Glauber dynamics of the Widom–Rowlinson mixture on the honeycomb lattice

Every site of the honeycomb lattice (each site has 3 neighbours) has a particle A or B, or none (0). A configuration's weight has a factor 0 per bond that joins A to B and 1/2 per particle. At rate 1 each site is redrawn given the rest. Bound the generator's least nonzero decay rate Δ, for all large periodic systems whose sides are multiples of 6 cells.

All bounds and ranges are rounded outwards (lower limits down, upper ones up). The percentage width comes from the printed bounds.

Dobrushin's bound. A one-site difference between two coupled copies heals at rate 1. It spreads to a neighbour no faster than its influence, the total variation by which it changes that neighbour's law. So Δ ≥ 1 − Σ influence. Throughout, outside neighbours are treated as independent, even if shared or adjacent, which only adds cases. A site's law, as one neighbour (the partner) changes, with one row for each value of its odds, up to symmetry:
other neighbours | odds A:0:B without the partner | odds if the partner is A, 0, B | influence
AB | 0:1:0 | 0:1:0, 0:1:0, 0:1:0 | 0
00 | 1:2:1 | 1:2:0, 1:2:1, 0:2:1 | 1/3
AA | 1:2:0 | 1:2:0, 1:2:0, 0:1:0 | 1/3
Here 1 − (3·1/3) is 0, so it fails.

Pairs. Minus the generator is a sum H of projectors hₓ = 1 − (conditional average over site x), which commute unless adjacent, so H² ≥ H + Σ{h,h′} over bonds. Also {h,h′} ≥ −c(h + h′), with c the two sites' maximal correlation given the rest. The largest distinct values:
their odds without each other | joint weights | c²
1:2:0, 0:2:1 | [[0,1,0], [0,2,1], [0,0,0]] | 1²/(1·3·3·1) = 1/9
So the largest c equals the largest influence, and this gains nothing on Dobrushin.

Clusters. A semidefinite program shares the products in H² among the bonds and the connected sets of k sites, so that each set's Σb{h,h′} + Σah is ≥ 0 for every boundary. Then Δ ≥ 1 − Σa, summed over the sets that contain a site.
k | shapes | boundary cases | Δ ≥ (each a constant) | Δ ≥ (each a depends on the neighbours) | unknowns in the latter | seconds
2 | 1 | 9 | none | none | 7 | 0.02
3 | 1 | 39 | 0.135 | 0.186 | 27 | 0.1
4 | 2 | 107 | 0.239 | 0.286 | 49 | 1
Without the positive products of non-neighbours, k = 4 gives 0.109.

Upper bound. Δ ≤ ⟨H²⟩/⟨H⟩ for any test function. Take Σεₓuₓ, with u = 1, 0, −1 on A, 0, B and ε of one sign. With dₓ = hₓuₓ, the ratio is 1 + 2Σ_bonds Re(ε*ε′)⟨dd′⟩/Σ_sites |ε|²⟨d²⟩. Each average lies between its extremes over all boundary conditions of a surrounding patch:
patch | ⟨d²⟩ | ⟨dd′⟩ | Δ ≤
6 sites (0.01 s) | 0.227 to 0.418 | −0.127 to −0.044 | 0.685
10 sites (0.03 s) | 0.227 to 0.294 | −0.0853 to −0.0465 | 0.526
12 sites (0.2 s) | 0.246 to 0.29 | −0.0709 to −0.0484 | 0.500
Per cell, the last is 1 + (−6·0.0484)/(2·0.29). So 0.286 ≤ Δ ≤ 0.500, a width of 43% of the upper bound.